Two spin-½ fermions in a tilted quartic well, in one dimension

Two spin-½ fermions (ħ = m = 1) move in the continuum on the whole line, in the potential v(x) = 0.05x⁴ − 0.3x² + 0.5x. They have the Gaussian repulsion w(r) = 2 exp(−4r²). E is the lowest singlet, and E′ the lowest triplet.

Bounds, including those on v, orbital energies and Onsager's cost, are rounded outwards (lower ones down, upper ones up). Gaps come from the printed numbers.

Cutting the line at ±5 with Neumann conditions can only lower E, and v ≥ 21.250 outside. With one or two particles out there, their repulsion dropped and the rest bounded as below, the energy is at least −0.757 + 21.250 = 20.493 or 2 × 21.250 = 42.500. So a lower bound for |x| < 5 holds on the whole line, up to 20.493.

Inside the cuts, orbitals 1 to 5 have energies of at least −0.757, 0.246, 0.837, 1.593, 2.479. Dropping w gives E ≥ −2 × 0.757 = −1.514.

Onsager: w is positive definite, so the two particles with countercharges 0.6 and 0.5 at −2.25 and −1 have energy ≥ 0, self-terms included. In place of their repulsion, v gains 0.6w(|x + 2.25|) + 0.5w(|x + 1|), at a cost of ½(2 + 0.6² + 0.5²)w(0) + 0.3w(1.25) ≤ 2.612. The new levels inside the cuts give E ≥ −2 × 0.041 − 2.612 = −2.694, worse than dropping w.

A preliminary trial state gives E ≤ −0.94. Bazley's inequality w ≥ P[P(w + c)⁻¹P]⁻¹P − c holds for any projection P and shift c > 0. If P keeps the orbital products with energy under the cutoff −0.94 + c, all others stay at or above −0.94, and a finite matrix gives the bound. For the orbitals (1,1) alone, ⟨w⟩ ≈ 0.710 would become 1/0.6928 − 1 ≈ 0.443 at c = 1. The cutoff 0.06 keeps (1,1) and (1,2), where 1/(w + 1) ≈ [[0.693, −0.062], [−0.062, 0.793]]. From unrounded entries and orbital energies, H becomes [[−1.060, 0.114], [0.114, −0.240]], which gives −1.076. The best trial state's main configurations in the first eight orbitals have these uncertified weights.
orbitals | energy | in that matrix's lowest state | in the best trial state
(1,1) | −2 × 0.757 = −1.514 | 0.9816 | 0.9235
(1,2) | −0.757 + 0.246 = −0.511 | 0.0184 | 0.0351
(2,2) | 2 × 0.246 = 0.492 | left out | 0.0134
(1,4) | −0.757 + 1.593 = 0.836 | left out | 0.0084
(1,3) | −0.757 + 0.837 = 0.080 | left out | 0.0055
(2,3) | 0.246 + 0.837 = 1.083 | left out | 0.0051
(1,5) | −0.757 + 2.479 = 1.722 | left out | 0.0026
all others | – | under 0.0005 | 0.0064

Rayleigh–Ritz with walls at ±5 gives upper bounds, and gaps are relative to w's effect, 0.565.
c | cutoff | Neumann states | lower | upper | gap | time
1 | 0.06 | 2 | −1.08 | −0.83 | 44% | 20 ms
3 | 2.06 | 9 | −0.976 | −0.922 | 9.6% | 20 ms
7 | 6.06 | 25 | −0.954 | −0.941 | 2.3% | 20 ms
15 | 14.06 | 71 | −0.9498 | −0.9483 | 0.27% | 30 ms
30 | 29.06 | 184 | −0.949380 | −0.949305 | 0.013% | 30 ms
At the fixed cutoff 14.06, c = 0.75 gives −0.96682, c = 7.5 gives −0.95104, c = 15 gives −0.94973 and c = 16.5 gives only the omitted states' 14.06 − 16.5 = −2.44. Altogether −0.949380 ≤ E ≤ −0.949305.

The same method encloses the other state.
state | bound without w (inside the cuts) | main orbitals and weight | lower | upper | minus E
lowest triplet | −0.511 | (1,2), over 99% | −0.462130 | −0.462076 | [0.487175, 0.487304]

Other repulsions give:
w | E | E′ − E
0.2 exp(−4r²) | [−1.44372, −1.44371] | [0.93886, 0.93888]
0.5 exp(−4r²) | [−1.34474, −1.34471] | [0.84777, 0.84782]
exp(−4r²) | [−1.19449, −1.19444] | [0.70994, 0.71002]
3 exp(−4r²) | [−0.77262, −0.77255] | [0.32992, 0.33010]